Onsager's bound for 71 ions in a round harmonic trap

71 classical point ions move in three dimensions: 25 of kind A (charge q = 1, stiffness s = 1), 6 of kind B (charge q = 2, stiffness s = 4) and 40 of kind C (charge q = 3, stiffness s = 6). A pair at distance r has the energy qq′/r, and the trap gives each particle qsρ²/2, where ρ is its distance from the centre. Enclose the lowest energy E₀.

Bounds are rounded outwards (lower ones down, upper ones up). Percentage gaps come from the printed bounds.

Onsager's idea is to smear each charge over a ball of radius a. By Newton's theorem that can only lower the repulsions, and it adds the self-energy 3q²/(5a). The result is a charged fluid, whose energy is convex in its density, so it can't lie below the fluid's equilibrium.

The fluid. A layer that encloses the charge y balances at ρ³ = y/s, and adds (3/2)(sy²)^(1/3) per unit charge, whose integral is 0.9(sy⁵)^(1/3). Stiffer kinds lie inside, with empty gaps between them.
kind | y | ρ | energy
C | 0 to 120 | 0 to 2.714 | 4774.50
B | 120 to 132 | 3.107 to 3.208 | 718.07
A | 132 to 157 | 5.092 to 5.395 | 1032.34
The total is 6524.91.

Smearing also raises a particle's trap energy by (3/10)qsa². The two costs are least at a³ = q/s, when the ball has the fluid's density, and then total 0.9q²/a. The table uses the unrounded a.
kind | a | cost each | cost in all
A | 1 | 0.9 | 22.50
B | 0.7937 | 4.53572 | 27.21
C | 0.7937 | 10.20536 | 408.21
Subtracting 457.92 gives E₀ ≥ 6066.9.

The best of 179 numerical descents gives 6066.9 ≤ E₀ ≤ 6096.3. Its particles lie at these ρ:
kind | fluid | crystal | 2a | median distance to the nearest particle of any kind
A | 5.09–5.39 | 25 at 5.19–5.22 | 2.00 | 3.09
B | 3.11–3.21 | 6 at 3.02–3.05 | 1.59 | 1.47
C | 0.00–2.71 | 7 at 0.93–1.19, 2 at 1.71–1.74, 31 at 2.04–2.27 | 1.59 | 1.31

Overlapping balls account for 3.5% of the gap (uncertified, from unrounded values): 12 BC pairs within 1.59, the closest at 1.31 (0.1%) and 131 CC pairs within 1.59, the closest at 1.25 (3.4%). The rest is the smeared crystal's energy above the fluid's. Relative to the correlation energy, 428.6, by which the crystal undercuts the 6524.91 of the fluid, the gap is 6.9%. Other shapes, each at its best size, do no better:
smearing | lower bound | gap
hollow spheres | 6044.1 | 12%
Gaussian clouds | 6051.4 | 10%
balls of one radius, 0.802 | 6065.9 | 7.1%

By the virial theorem the trap holds a third of E₀, so in any ground state its energy is between 2022.3 and 2032.1.